Where the heavier nuclei go in He₂H₂⁵⁺ as a piece of the diamond lattice

Sites 1–4 are fixed at (0,1,0), (1,0,1), (2,1,2) and (3,2,1), in units of 1.4/√3. Arrangement I has He on 1 and 2; II has He on 1 and 3; III has He on 1 and 4; IV has He on 2 and 3. The other sites hold protons. An electron in ℝ³ has H = −½Δ − Σ Zᵢ/rᵢ in atomic units, Zᵢ being the 4 charges and rᵢ its distances to them. How do I, II, III and IV rank by the ground energy E, and by E + U with the nuclear repulsion U?

Bounds are rounded outwards (lower ones down, upper ones up). Differences and the percentage come from the printed bounds.

First, each one's point group, its repulsion, and the upper bound from an atomic orbital exp(−Zᵢrᵢ) on the best site:
I (C₁): U = 7/1.4 + 4/√(15.68/3) + 2/√(21.56/3) is in [7.49568, 7.49569]. Site 2 feels the potential 3/1.4 + 1/2.29 ≈ 2.58, and gives E ≤ −4.54.
II (C₁): U = 6/1.4 + 5/√(15.68/3) + 2/√(21.56/3) is in [7.21880, 7.21881]. Site 3 feels the potential 2/1.4 + 2/2.29 ≈ 2.30, and gives E ≤ −4.28.
III (C₂): U = 5/1.4 + 4/√(15.68/3) + 4/√(21.56/3) is in [6.81315, 6.81316]. Site 1 feels the potential 1/1.4 + 1/2.29 + 2/2.68 ≈ 1.90, and gives E ≤ −3.88.
IV (C₂): U = 8/1.4 + 4/√(15.68/3) + 1/√(21.56/3) is in [7.83694, 7.83695]. Site 2 is as in I.

By Lieb's monotonicity theorem, E can't fall if none of the 6 distances shrinks. No matching of equal nuclei does that for any two of I, II, III and IV.

Write E = −k²/2. Relative to −½Δ + k²/2, each k/rᵢ has the eigenvalue 1/n on the nth shell of Sturmians (hydrogen orbitals with exponent k) about its site. Raising these to 1/(N+1) past shell N can only strengthen the attraction, and dropping them only weaken it, so finite matrices enclose E (Birman–Schwinger). The table has these enclosures, and how many of the 6 pairs they order.
N | I | II | III | IV | by E | by E+U | time
2 | [−5.87, −3.48] | [−5.67, −3.15] | [−5.62, −2.91] | [−5.88, −3.58] | 0 | 0 | 30 ms
4 | [−4.98, −4.48] | [−4.64, −4.16] | [−4.39, −3.83] | [−5.08, −4.67] | 3 | 0 | 50 ms
6 | [−4.86, −4.71] | [−4.52, −4.36] | [−4.22, −4.03] | [−4.99, −4.85] | 5 | 2 | 0.2 s
9 | [−4.825, −4.775] | [−4.474, −4.422] | [−4.165, −4.103] | [−4.950, −4.905] | 6 | 5 | 1.7 s

N = 9 leaves open I/III in E + U. The ground state is invariant under its point group, and the same shells give a floor ρ under the second invariant level. So an invariant Gaussian trial function with variance σ² has Temple's E ≥ ⟨H⟩ − σ²/(ρ − ⟨H⟩).
I: 452 functions (4.4 s) give E ≤ ⟨H⟩ ≤ −4.805592 and σ² ≤ 0.000254; with ρ = −3.83, E(I) ≥ −4.805592 − 0.000254/0.975592 ≥ −4.80586.
III: 226 functions (2.3 s) give E ≤ ⟨H⟩ ≤ −4.139994 and σ² ≤ 0.000174; with ρ = −3.04, E(III) ≥ −4.139994 − 0.000174/1.099994 ≥ −4.14016.

With the best bounds above, the differences in E are I − IV in [0.099, 0.145], II − I in [0.331, 0.384] and III − II in [0.281, 0.335]. So IV < I < II < III. The widest enclosure is 6.8% of the least difference between IV and III, 0.76484. The differences in E + U are I − III in [0.01665, 0.01711], II − I in [0.054, 0.107] and IV − II in [0.090, 0.188]. So III < I < II < IV. I beats II although its nuclei repel more.